Bounding an observable with 2-RDM conditions: 5 electrons in 5 orbitals of MnH₃⁺ with its Mn–H4 bond stretched to 1.95 Å

MnH₃⁺, trigonal planar at the metal, with its Mn–H4 bond stretched from 1.67 to 1.95 Å. It lies in the yz plane. We keep 5 electrons in 5 localized ROHF/def2-SVP orbitals of the quartet, and freeze the other 22. Filled in the mean field: 1 = σ(Mn–H4). Half filled: 2 = dxz(Mn), 3 = d(Mn), 4 = dxy(Mn). Empty: 5 = σ*(Mn–H4).

H = Σ h_pq E_pq + ½ Σ (pq|rs)(E_pq E_rs − δ_qr E_ps), where E_pq = a_p†a_q + b_p†b_q, and a and b annihilate up and down electrons. Our bounds are for this finite model, defined by these rounded integrals, with h_pq = h_qp, (pq|rs) = (qp|rs) = (rs|pq) and all others zero. All energies are in millihartree.
h11 = −2561, h22 = −3535, h33 = −3480, h44 = −3504, h55 = −2194, h13 = 170, h15 = −497, h35 = 70
(11|11) = 477, (11|22) = 477, (11|33) = 464, (11|44) = 468, (11|55) = 435, (22|22) = 901, (22|33) = 841, (22|44) = 830, (22|55) = 439, (33|33) = 867, (33|44) = 827, (33|55) = 430, (44|44) = 901, (44|55) = 435, (55|55) = 432
(12|12) = 15, (13|13) = 18, (14|14) = 11, (15|15) = 158, (23|23) = 22, (24|24) = 35, (25|25) = 12, (34|34) = 29, (35|35) = 15, (45|45) = 11
(11|13) = −19, (11|15) = −22, (11|35) = −25, (22|13) = −58, (22|15) = 180, (22|35) = −32, (33|13) = −53, (33|15) = 174, (33|35) = −26, (44|13) = −40, (44|15) = 184, (44|35) = −15, (55|13) = −12, (55|15) = −36, (55|35) = −21
(12|23) = 3, (12|25) = 13, (13|15) = −23, (13|35) = 14, (14|34) = −8, (14|45) = 10, (15|35) = 3, (23|25) = 3, (34|45) = −6

We want two-sided bounds on A = E51, the one-electron density matrix element between σ(Mn–H4) and σ*(Mn–H4), in the lowest quartet. Which conditions matter for it? The variational 2-RDM (two-electron reduced density matrix) lower bound, or bootstrap, is a semidefinite program. Its unknowns are the one- and two-body moments (expectation values), and it minimizes ⟨H⟩ under conditions that the true state meets. The moments that it finds, the minimizer, need not be those of any state. They can be taken real, and averaged over spin rotations and the changes of orbitals' signs that leave H unchanged. For an open shell, averaging over rotations makes the program smaller but the bound weaker. We start with the sum rules ⟨N⟩ = 5, ⟨E_pq N⟩ = 5⟨E_pq⟩ and ⟨S²⟩ = 15/4, and with ⟨O†O⟩ ≥ 0 for every O that removes two electrons (the P condition), adds two (Q) or moves one (G). To bound A, we minimize ⟨A⟩ or ⟨−A⟩ instead, with the ceiling ⟨H⟩ ≤ −10036.80, which is just above the energy of CI in the configurations 21110, 01112 and 11111. We build several such CI states with the help of the exact eigenvector, and pick one with a small error. At each step we try further conditions, going on to larger ones, up to a limit, if none gains much. We shortlist them by their results, and from that list keep the cheapest that narrows the range at least two thirds as much as the best. Tables also give the gain in the energy bound.

For orbital 1, say, n1 = E11, m1 = 2 − n1, q1 = n1 − 1, S1 is its spin, and z1, s1 and d1 project on zero, single and double occupation. A configuration lists the number of electrons in each orbital. We compare with a trial state, here the lowest quartet eigenvector, at −10038.601. Its main configurations, with their weights rounded down, are 21110 83.6%, 01112 8.0%, 11111 7.8%, 21011 0.18%, 01211 0.15%, 11210 0.10%. Numbers are computed in floating point unless they are called proved. Proved bounds are rounded outwards. Unproved energies and gains can be off by 1 in their last digit, as we round them so that they add up. Working uses the printed numbers, an expectation value given without working uses the unrounded moments, and a 0 may be a small number rounded.

The trial state has ⟨A⟩ = −0.0164. Adding λA to H, made Hermitian, would change its energy by λ⟨A⟩ − ½χλ² to second order, with χ = 0.945 per hartree. So actual states with a small extra energy g can shift ⟨A⟩ by about √(2χg). P, Q and G bound the energy by −10044.672, which is g = 7.872 below the ceiling, and that suggests a range of ±0.1220. Diagonalizing H + λA for all λ shows that actual quartet states within that g shift it by −0.1246 and +0.1242 at most.

Step 1. The range is −0.1548 to 0.1019, a width of 0.2567. We always look at the end that is further from the trial state's value. Here that is the lower end, the minimizer of ⟨A⟩. We show a few of the moments, rounded, in units of 10⁻⁴. We mostly pick ones that differ a lot from the trial state's, or that A or a test below depends on.
moment | meaning | trial state | minimizer
n5 | electrons in σ*(Mn–H4) | 2441 | 2377
m1n5 | holes in σ(Mn–H4) times electrons in σ*(Mn–H4) | 4056 | 4403
S1·S2 | spin correlation of σ(Mn–H4) and dxz(Mn) | −94 | 431
S1·S4 | spin correlation of σ(Mn–H4) and dxy(Mn) | −79 | 466
E51 | an electron from σ(Mn–H4) to σ*(Mn–H4) | −164 | −1548
E51n5 | an electron from σ(Mn–H4) to σ*(Mn–H4), times electrons in σ*(Mn–H4) | 56 | 644
E31E51 | electrons from σ(Mn–H4) to d(Mn) and from σ(Mn–H4) to σ*(Mn–H4) | 486 | 1122
Against the trial state, the minimizer changes the terms of H that move no electrons by +16.89. Among the others, it saves most on moving an electron from σ(Mn–H4) to σ*(Mn–H4) (−11.33).

In the first two steps we search separately for broken equations ⟨[H, E_pq]⟩ = 0, and may reserve a numbered test for one of them, even if other kinds of test promise more. To find the other numbered tests, we scan thousands of simple inequalities at the minimizer, and pick a few that it breaks, favouring short ones with a large estimated gain.

(1) An eigenstate's energy doesn't change to first order when σ(Mn–H4) is rotated into σ*(Mn–H4), so ⟨[H, E51]⟩ = 0. We write out the commutator's largest terms, with the moments as plain numbers, and add the others last.
⟨[H, E51]⟩ = ⟨536 E51 − 319 E51n5 − 274 E51m1 − 36.5 n5 − 14 E51² + 72 d5 + 358 q4 + …⟩ = 536(−0.1548) − 319(0.0644) − 274(0.0367) − 36.5(0.2377) − 14(−0.5102) + 72(0.095) + 358(0.0177) + 12.44 ≈ −89.49, which is impossible.

(2) While σ(Mn–H4) holds one electron, the other orbitals have spin 1 or 2, to make 3/2 in all. Then S1·S = ½(S² + S1² − (S − S1)²) is 5/4 or −¾. So S1·S ≤ (5/4) s1.
⟨S1·S⟩ = ⟨¾ s1 + S1·S2 + S1·S3 + S1·S4 + S1·S5⟩ = ¾(954) + 431 + 55 + 466 + (−163) = 1504.5
⟨(5/4) s1 − S1·S⟩ = (5/4)(954) − 1504.5 = −312, which is impossible. The trial state gives 500.

(3) X = m1 − n5, or 2 less the electrons in σ(Mn–H4) and σ*(Mn–H4), takes integer values, so X² ≥ X.
⟨X⟩ = ⟨m1 − n5⟩ = 2878 − 2377 = 501
⟨X²⟩ = ⟨m1 + n5 + 2 z1 + 2 d5 − 2 m1n5⟩ = 2878 + 2377 + 2(962) + 2(950) − 2(4403) = 273
⟨½X(X − 1)⟩ = ½(273) − ½(501) = −114, which is impossible. The trial state gives 22.3.

Erdahl's T2 condition is ⟨O†O + OO†⟩ ≥ 0 for any sum O of products of a creator followed by two annihilators. The three-body terms cancel. Braces limit O to some orbitals. Doublet or quartet limits O to that spin. We can ask that a few orbitals have a positive reduced density matrix, with only the electron numbers and spins that the other orbitals can complete. Its higher moments are new unknowns, shared with any other condition on those orbitals. The Brillouin conditions are ⟨[H, E_pq]⟩ = 0, which holds in any eigenstate.
A condition's cost is its number of Lagrange multipliers: one for an equation or inequality, and r(r + 1)/2 for each spin block with r rows, which makes 1000 for P, Q and G.
To search for good orbitals for a type of condition, we estimate the gains of many choices for the end that we look at, solve with up to three of the most promising, and list the best for that end. Other candidates may just take the orbitals of a numbered test. In all we solve with 12 conditions, and list 8.
condition | cost | energy gain | least ⟨A⟩ | greatest ⟨A⟩ | width
(3) alone | 1 | 0.000 | −0.1493 | 0.1019 | 0.2512
(1) alone | 1 | 0.000 | −0.0881 | 0.0165 | 0.1046
(2) for every choice of orbitals | 5 | 0.003 | −0.1500 | 0.1003 | 0.2503
Brillouin conditions | 10 | 0.000 | −0.0776 | 0.0136 | 0.0912
density matrix of {1,5} | 13 | 0.242 | −0.1393 | 0.0973 | 0.2366
T2 on {3,5} | 39 | 0.114 | −0.1537 | 0.1015 | 0.2552
quartet T2 on {1,3,5} | 45 | 0.189 | −0.1466 | 0.1002 | 0.2468
density matrices of {1,2,5} and {1,4,5} | 98 | 2.130 | −0.1249 | 0.0835 | 0.2084
The Brillouin conditions close 0% of the energy gap, but 64% of the range. We keep (1) alone.

Step 2. We look at the lower end, the minimizer of ⟨A⟩.
moment | meaning | trial state | minimizer
q3 | excess electrons in d(Mn) | 4 | 525
S1·S2 | spin correlation of σ(Mn–H4) and dxz(Mn) | −94 | 520
S1·S4 | spin correlation of σ(Mn–H4) and dxy(Mn) | −79 | 510
E51 | an electron from σ(Mn–H4) to σ*(Mn–H4) | −164 | −881
E31n3 | an electron from σ(Mn–H4) to d(Mn), times electrons in d(Mn) | −200 | −1772

(4) An eigenstate's energy doesn't change to first order when σ(Mn–H4) is rotated into d(Mn), so ⟨[H, E31]⟩ = 0.
⟨[H, E31]⟩ = ⟨367 E31n3 + 55.5 − 53 s3 + 210 E31E51 − 173 E31 − 179 E53 + 364 E31q2 + …⟩ = 367(−0.1772) + 55.5 − 53(0.9377) + 210(0.1614) − 173(−0.1911) − 179(0.0682) + 364(0.0331) + (−33.73) ≈ −26.17, which is impossible.

(5) X = q2 + q3, the electrons in dxz(Mn) and d(Mn) less 2, takes integer values, so X² ≥ X.
⟨X⟩ = ⟨q2 + q3⟩ = 326 + 525 = 851
⟨X²⟩ = ⟨2 − s2 − s3 + 2 q2q3⟩ = 20000 − 9670 − 9377 + 2(−239) = 475
⟨½X(X − 1)⟩ = ½(475) − ½(851) = −188, which is impossible. The trial state gives 22.3.

T1 is like T2, but for products of three annihilators. Three sets in braces give the orbitals for each of O's three factors.
We solve with 12 conditions, and list 8.
condition | cost | energy gain | least ⟨A⟩ | greatest ⟨A⟩ | width
(4) alone | 1 | 0.000 | −0.0805 | 0.0138 | 0.0943
(5) alone | 1 | 0.000 | −0.0862 | 0.0165 | 0.1027
Brillouin conditions | 10 | 0.000 | −0.0776 | 0.0136 | 0.0912
(5) for every choice of orbitals | 10 | 0.000 | −0.0854 | 0.0165 | 0.1019
T2 on {1,3,5}†{4}{1,5} | 99 | 1.214 | −0.0743 | 0.0077 | 0.0820
density matrices of {1,2,5}, {1,3,5} and {1,4,5} | 147 | 5.671 | −0.0391 | −0.0052 | 0.0339
doublet T2 on {1,5}†{2,4}{1,3,5} | 300 | 2.926 | −0.0634 | 0.0025 | 0.0659
T1 on {1,5}{1,3,5}{1,2,3,4} | 328 | 5.669 | −0.0380 | −0.0047 | 0.0333
The Brillouin conditions close 0% of the energy gap, and 13% of the range. We keep the density matrices of {1,2,5}, {1,3,5} and {1,4,5}.

T2′ extends T2 by letting each of its two squares add its own single annihilators, on any of the same orbitals, to O.
For comparison, we add whole conditions to P, Q and G in place of ours.
condition | cost | energy gap | width | width with the Brillouin conditions too
all of T1 | 875 | 0.047 | 0.1191 | 0.0225
all of T2′ | 10455 | 0.007 | 0.1176 | 0.0225

For the member of the multiplet with Sz = S, which S₊ annihilates, instead of the average over rotations, P, Q and G alone would cost 2795 and leave an energy gap of 0.000.

For the conditions that we kept, the Lagrange multipliers write A and −A as constants plus terms with nonnegative expectation values (sum-of-squares certificates, too long to print). Rounding them and the trial state, checking in exact arithmetic and rounding the result outwards proves −0.0391 ≤ ⟨A⟩ ≤ −0.0051.